A two-dimensional donor near a hard wall

Let r₁ and r₂ be the distances from z = −1.5 and z = 1.5 on the axis. An electron is kept to z > 0, with ψ = 0 on the boundary and H = −½∇² − 1/r₂, in effective atomic units. Enclose E, the lowest level that is even in y, in the continuum (y, z) plane.

Bounds are rounded outwards (lower ones down, upper ones up), as are the least and greatest ratios before they are added. Gaps come from the printed numbers.

Removing the wall gives E ≥ −2. Moving it up to the nucleus instead gives E ≤ −2/9. The disc of radius 1.5 about the nucleus fits inside, so a local-energy bound in it gives E ≤ −1.892.

With ξ, η = (r₁ ± r₂)/3 and ψ = f(ξ)g(η), 2r₁r₂(H − ε)ψ/ψ = α(ξ) + β(η), where
  αf = (1 − ξ²)f″ − ξf′ − (4.5εξ² + 3ξ)f,
  βg = (η² − 1)g″ + ηg′ + (4.5εη² − 3η)g.
For positive f and g that vanish at the wall, min α + min β ≥ 0 proves E ≥ ε, and max α + max β ≤ 0 proves E ≤ ε, since (H − ε)ψ/ψ then has one sign (Barta). Write ε = −p²/4.5. Put t = (ξ − 1)/(ξ + 1) in f and η = 1 − t in g, with derivatives in t from now on. The form f = e^(−pξ)(ξ + 1)^σ u(t), with σ = 1.5/p − 0.5, keeps α bounded. When a quotient's numerator and denominator are expanded in t^j(1 − t)^(n − j), it is a weighted mean of the ratios of their coefficients.

At p = 3.01:
  90601αu = −(90601t − 181202t² + 90601t³)u″ − (45300.5 − 1272339.04t + 136202.5t²)u′ + (821835.3801 − 75.5t)u,
  u = 1,
  α = (821835.3801 − 75.5t)/90601,
  with ratios 821835.3801/90601 ≈ 9.071, 821759.8801/90601 ≈ 9.070.
  βg = −(2t − t²)g″ − (1 − t)g′ − (12.0601 − 21.1202t + 9.0601t²)g, and a finite β needs g″(1) = 0,
  g = (1 − t)(31 − 63t + 78t² − 64t³ + 39t⁴ − 15t⁵ + 3t⁶) = 31 − 94t + 141t² − 142t³ + 103t⁴ − 54t⁵ + 18t⁶ − 3t⁷,
  β = (−279.8631 + 568.5125t − 704.1235t² + 676.0083t³ − 764.7245t⁴ + 810.4357t⁵ − 559.3272t⁶ + 199.2621t⁷ − 27.1803t⁸)/(31 − 63t + 78t² − 64t³ + 39t⁴ − 15t⁵ + 3t⁶),
  with ratios −279.8631/31 ≈ −9.028, −1670.3923/185 ≈ −9.029, −4560.7028/505 ≈ −9.031, −7282.3038/817 ≈ −8.913, −7639.015/854 ≈ −8.945, −5345.2454/592 ≈ −9.029, −2415.5409/267 ≈ −9.047, −651/72 ≈ −9.042, −81/9 ≈ −9.000.
Since 9.07 − 9.05 > 0, E ≥ −2.014.

At p = 2.9:
  841αu = −(841t − 1682t² + 841t³)u″ − (420.5 − 11408.6t + 1232.5t²)u′ + (6981.46 + 7t)u,
  u = 1,
  α = (6981.46 + 7t)/841,
  with ratios 6981.46/841 ≈ 8.301, 6988.46/841 ≈ 8.310.
  βg = −(2t − t²)g″ − (1 − t)g′ − (11.41 − 19.82t + 8.41t²)g,
  g = (1 − t)(10 − 20t + 25t² − 22t³ + 16t⁴ − 8t⁵ + 2t⁶) = 10 − 30t + 45t² − 47t³ + 38t⁴ − 24t⁵ + 10t⁶ − 2t⁷,
  β = (−84.1 + 156.4t − 150.75t² + 42.72t³ − 12.85t⁴ + 149.42t⁵ − 217.94t⁶ + 106.92t⁷ − 16.82t⁸)/(10 − 20t + 25t² − 22t³ + 16t⁴ − 8t⁵ + 2t⁶),
  with ratios −84.1/10 ≈ −8.410, −516.4/60 ≈ −8.607, −1410.75/165 ≈ −8.550, −2286.98/268 ≈ −8.534, −2473.5/281 ≈ −8.802, −1725.38/196 ≈ −8.803, −751.23/89 ≈ −8.441, −201/24 ≈ −8.375, −27/3 ≈ −9.000.
Since 8.31 − 8.37 < 0, E ≤ −1.868.

Polynomials fitted to flatten α and β do better, and are checked exactly. Numerical solutions guide the fits and each ε. The ranges are taken at ε ≈ E, and gaps are relative to the free level's binding 2. Degree 2 was dropped as too coarse.
degree | range of α | range of β | lower | upper | relative gap | seconds
3 | 1.0e-7 | 2.4 | −2.9 | −1.0 | 0.95 | 0.2
4 | 7.6e-9 | 1.4 | −2.7 | −1.4 | 0.65 | 0.2
6 | 6.3e-11 | 0.049 | −1.998 | −1.963 | 0.018 | 0.1
8 | 7.7e-13 | 9.8e-4 | −1.98139 | −1.98070 | 3.5e-4 | 0.2
11 | 4.1e-14 | 2.7e-6 | −1.9810517 | −1.9810497 | 1.0e-6 | 0.2
α and β approach the separation constants 8.899 and −8.899 (uncertified).

Varying the nucleus's z:
nucleus's z | lower | upper
1.05 | −1.8996 | −1.8995
1.35 | −1.9670 | −1.9669
1.5 | −1.9811 | −1.9810
2.1 | −1.9980 | −1.9979